Bottom of the lowest band, from local energies, in an oblique lattice with plane group p1

A particle in the infinite continuum has H = −∇² + V, where

V = −0.8 C₁ + 0.6 C₂ + 0.6 C₃
C₁ = cos x
C₂ = cos(x − y)
C₃ = sin(x + y)

The coordinates are the phases bᵢ·r of the cell's reciprocal basis, so ∇² = ∂x² + 0.5∂x∂y + 1.25∂y², with energies in units of ħ²b₁²/2m. Reciprocal vectors G = (h, j) have integer entries, and |G|² = h² + 0.5hj + 1.25j². Bound the least energy E₀, which is measured from V's mean.

Bounds are rounded outwards (lower ones down, upper ones up). Percentages come from the printed numbers.

Term by term V ≥ −(0.8×1 + 0.6×1 + 0.6×1) = −2, and subdividing the cell proves V ≥ v = −1.86. To improve on E₀ ≥ −1.86, write H = (∇ + ∇S)†·(∇ + ∇S) + ε, with S real and periodic. Here ε = V + ∇²S − |∇S|² is the local energy of exp(−S). The first term is nonnegative and annihilates exp(−S), so min ε ≤ E₀ ≤ max ε (Barta).

Build S from C₁, C₂ and C₃. Each symmetrized wave C below has −∇²C = tC, so its coefficient in ∇Cᵢ·∇Cⱼ is that in CᵢCⱼ times (tᵢ + tⱼ − t)/2.

wave | t | size at most
C₁ | 1 | 1
C₂ | 1.75 | 1
C₃ | 2.75 | 1
C₄ = cos y | 1.25 | 1
C₅ = sin y | 1.25 | 1
C₆ = cos 2x | 4 | 1
C₇ = sin 2x | 4 | 1
C₈ = cos(2x − y) | 4.25 | 1
C₉ = sin 2y | 5 | 1
C₁₀ = sin(2x + y) | 6.25 | 1
C₁₁ = cos(2x − 2y) | 7 | 1
C₁₂ = cos(2x + 2y) | 11 | 1

C₁² = 1/2 + (1/2) C₆, so |∇C₁|² = 1/2 − (1/2) C₆
C₁C₂ = (1/2) C₄ + (1/2) C₈, so ∇C₁·∇C₂ = (3/8) C₄ − (3/8) C₈
C₁C₃ = (1/2) C₅ + (1/2) C₁₀, so ∇C₁·∇C₃ = (5/8) C₅ − (5/8) C₁₀
C₂² = 1/2 + (1/2) C₁₁, so |∇C₂|² = 7/8 − (7/8) C₁₁
C₂C₃ = (1/2) C₇ + (1/2) C₉, so ∇C₂·∇C₃ = (1/8) C₇ − (1/8) C₉
C₃² = 1/2 − (1/2) C₁₂, so |∇C₃|² = 11/8 + (11/8) C₁₂

For S = s₁C₁ + s₂C₂ + s₃C₃, ε has mean −0.5 s₁² − 0.875 s₂² − 1.375 s₃², and its terms include C₁ times −0.8 − s₁, C₂ times 0.6 − 1.75 s₂ and C₃ times 0.6 − 2.75 s₃.

The coefficients −0.8, 12/35 and 12/55 would make ∇²S cancel V. Tuned for a term-by-term estimate, S = 0.34 C₂ + 0.22 C₃ gives
ε = −0.1677 − 0.8 C₁ + 0.005 C₂ − 0.005 C₃ − 0.0187 C₇ + 0.0187 C₉ + 0.10115 C₁₁ − 0.06655 C₁₂.
The waves add up to at most 1.0151 in size, so E₀ ≥ −1.183.

Tuned for the true minimum, S = −0.41 C₁ + 0.23 C₂ + 0.16 C₃ gives
ε = −0.1655375 − 0.39 C₁ + 0.1975 C₂ + 0.16 C₃ + 0.070725 C₄ + 0.082 C₅ + 0.08405 C₆ − 0.0092 C₇ − 0.070725 C₈ + 0.0092 C₉ − 0.082 C₁₀ + 0.0462875 C₁₁ − 0.0352 C₁₂.
Subdivision proves −0.757 ≤ ε ≤ 0.70 everywhere.

Since min ε is concave in S, it can be maximized numerically, and then proved by subdivision. The listed waves join S in order of their terms' sizes in the last ε above. The shortfall is measured from the upper end of −0.4471 ≤ E₀ ≤ −0.4470, which Ritz's method and a Schur complement give in 423 fully symmetric functions (the ground state is positive, so it has that symmetry).

waves in S | rounded coefficients of C₁, C₂, C₃ | E₀ ≥ | relative shortfall | time
C₁, C₂ and C₃ | −0.42, 0.23, 0.16 | −0.757 | 69% | 22 ms
+ C₅, C₆ | −0.51, 0.25, 0.16 | −0.692 | 55% | 32 ms
+ C₄, C₈, C₁₀ | −0.56, 0.27, 0.19 | −0.625 | 40% | 54 ms
+ C₇, C₉, C₁₁, C₁₂ | −0.53, 0.28, 0.19 | −0.533 | 19% | 58 ms
+ 12 more from the previous row's ε | −0.62, 0.27, 0.17 | −0.505 | 13% | 0.1 s
+ 24 more from the previous row's ε | −0.64, 0.31, 0.20 | −0.478 | 6.9% | 0.4 s

The dual of the first row minimizes the energy over densities subject only to the uncertainty relation ⟨−∇²⟩ ≥ (1/4) ⟨C₁⟩²/⟨1/2 − (1/2) C₆⟩ and those for other mixtures of C₁, C₂ and C₃. These means are uncertified:

mean of | relaxed density | ground state
C₁ | 0.71 | 0.58
C₂ | −0.47 | −0.35
C₃ | −0.39 | −0.25
−∇² | 0.33 | 0.38

Second-order perturbation theory gives −0.8²×(1/2)/1 − 0.6²×(1/2)/1.75 − 0.6²×(1/2)/2.75 ≈ −0.4883, which is provably too low, by about 9.2% of |E₀|.